Sharing out the kinetic energy in H₆⁵⁺ as a piece of the body-centred cubic lattice

Nuclei 1–6, each of charge 1, are fixed at (0,1,0), (1,0,1), (2,1,0), (2,1,2), (2,3,2) and (3,2,1), in units of 2/√3. An electron in ℝ³, at distances r₁, …, r₆ from them, has H = −½Δ − 1/r₁ − … − 1/r₆ in atomic units. How well do fragments of fewer than 6 nuclei bound its ground energy E from below?

Bounds are rounded outwards (lower ones down, upper ones up). Gaps, and the percentages of them closed, come from the printed bounds.

The point group C₂ makes the sites within {1,5}, {2,6} and {3,4} equivalent. The distances are
site | to 1 | to 2 | to 3 | to 4 | to 5 | to 6
1 | 0 | 2 | 2.31 | 3.27 | 4 | 3.83
2 | 2 | 0 | 2 | 2 | 3.83 | 3.27
3 | 2.31 | 2 | 0 | 2.31 | 3.27 | 2

If H is an average of Hamiltonians with charges on fewer sites, E is at least the average of their ground energies, since H's ground state is a trial state for each of these fragments. If each fragment's weight is shared among its images under C₂, it's enough to match the total charges 2 on {1,5}, 2 on {2,6} and 2 on {3,4}. Single atoms do best with charge 6 each and the weights 1/3, 1/3 and 1/3, which gives E ≥ −18. For more sites, a search with linear programs picks weights, and charges in steps of 0.5. Beyond pairs it skips some sets of sites, favouring the most spread out. Pairs are certified in spheroidal coordinates, larger fragments by Birman–Schwinger.

With nearest-neighbour pairs:
−½Δ − 4/r₁ − 2/r₂ (sites 2 apart) ≥ −9.003, weight 1/2
−½Δ − 2/r₂ − 4/r₃ (sites 2 apart) ≥ −9.003, weight 1/2
The charges add up: (1/2)(4) = 2 on {1,5}; (1/2)(2) + (1/2)(2) = 2 on {2,6}; (1/2)(4) = 2 on {3,4}. So E ≥ −(1/2)(9.003) − (1/2)(9.003) ≥ −9.003.

With all pairs:
−½Δ − 3/r₁ − 3/r₄ (sites 3.27 apart) ≥ −5.425, weight 2/3
−½Δ − 3/r₂ − 3/r₆ (sites 3.27 apart) ≥ −5.425, weight 1/3
The charges add up: (2/3)(3) = 2 on {1,5}; (1/3)(6) = 2 on {2,6}; (2/3)(3) = 2 on {3,4}. So E ≥ −(2/3)(5.425) − (1/3)(5.425) ≥ −5.425.

With triples:
−½Δ − 2/r₁ − 2/r₄ − 2/r₆ (sites 3.27, 3.83, 2 apart) ≥ −3.785, weight 1
Its images average to H, so E ≥ −3.785.

With quadruples:
−½Δ − 1.5/r₁ − 1.5/r₂ − 1.5/r₄ − 1.5/r₆ (sites 2, 3.27, 3.83, 2, 3.27, 2 apart) ≥ −3.325, weight 2/3
−½Δ − 1.5/r₁ − 1.5/r₃ − 1.5/r₄ − 1.5/r₅ (sites 2.31, 3.27, 4, 2.31, 3.27, 2.31 apart) ≥ −3.112, weight 1/3
The charges add up: (2/3)(1.5) + (1/3)(3) = 2 on {1,5}; (2/3)(3) = 2 on {2,6}; (2/3)(1.5) + (1/3)(3) = 2 on {3,4}. So E ≥ −(2/3)(3.325) − (1/3)(3.112) ≥ −3.254.

All 6 nuclei together, with 10 Sturmian shells each, give −2.9715 ≤ E ≤ −2.9628 in 2.3 s. Gaps are measured from −2.9628.
fragments | site sets tried | lower | gap/(−E) | previous gap closed | added time
atoms | 3 | −18 | 508% | – | –
nearest-neighbour pairs | 2 | −9.003 | 204% | 60% | 0.2 s
all pairs | 8 | −5.425 | 83% | 59% | 0.2 s
triples | 7 | −3.785 | 28% | 67% | 6.0 s
quadruples | 8 | −3.254 | 9.8% | 65% | 13 s

By weight, the chosen pairs are 3.27 apart, against 2.69 over all 15 pairs. Searching again without one pair and its equivalents takes −5.425 to −5.475 for {1,4} and −5.475 for {2,6}. The pair bound lets each fragment choose its own state, with these uncertified moments:
state | ⟨−½Δ⟩ | ⟨1/r⟩ at 1,5 | ⟨1/r⟩ at 2,6 | ⟨1/r⟩ at 3,4
{1,4}, charges 3, 3 | 4.46 | 1.65 | – | 1.65
{2,6}, charges 3, 3 | 4.46 | – | 1.65 | –
all 6 | 0.61 | 0.422 | 0.623 | 0.746
On average they pay 4.46 of kinetic energy for 9.89 of attraction, where the real state pays 0.61 for 3.6.

The nuclei repel by at least 5.989, so the −5.425 from all pairs, unlike the atoms' bound, puts this geometry above −0.5, the energy of hydrogen and 5 distant bare nuclei.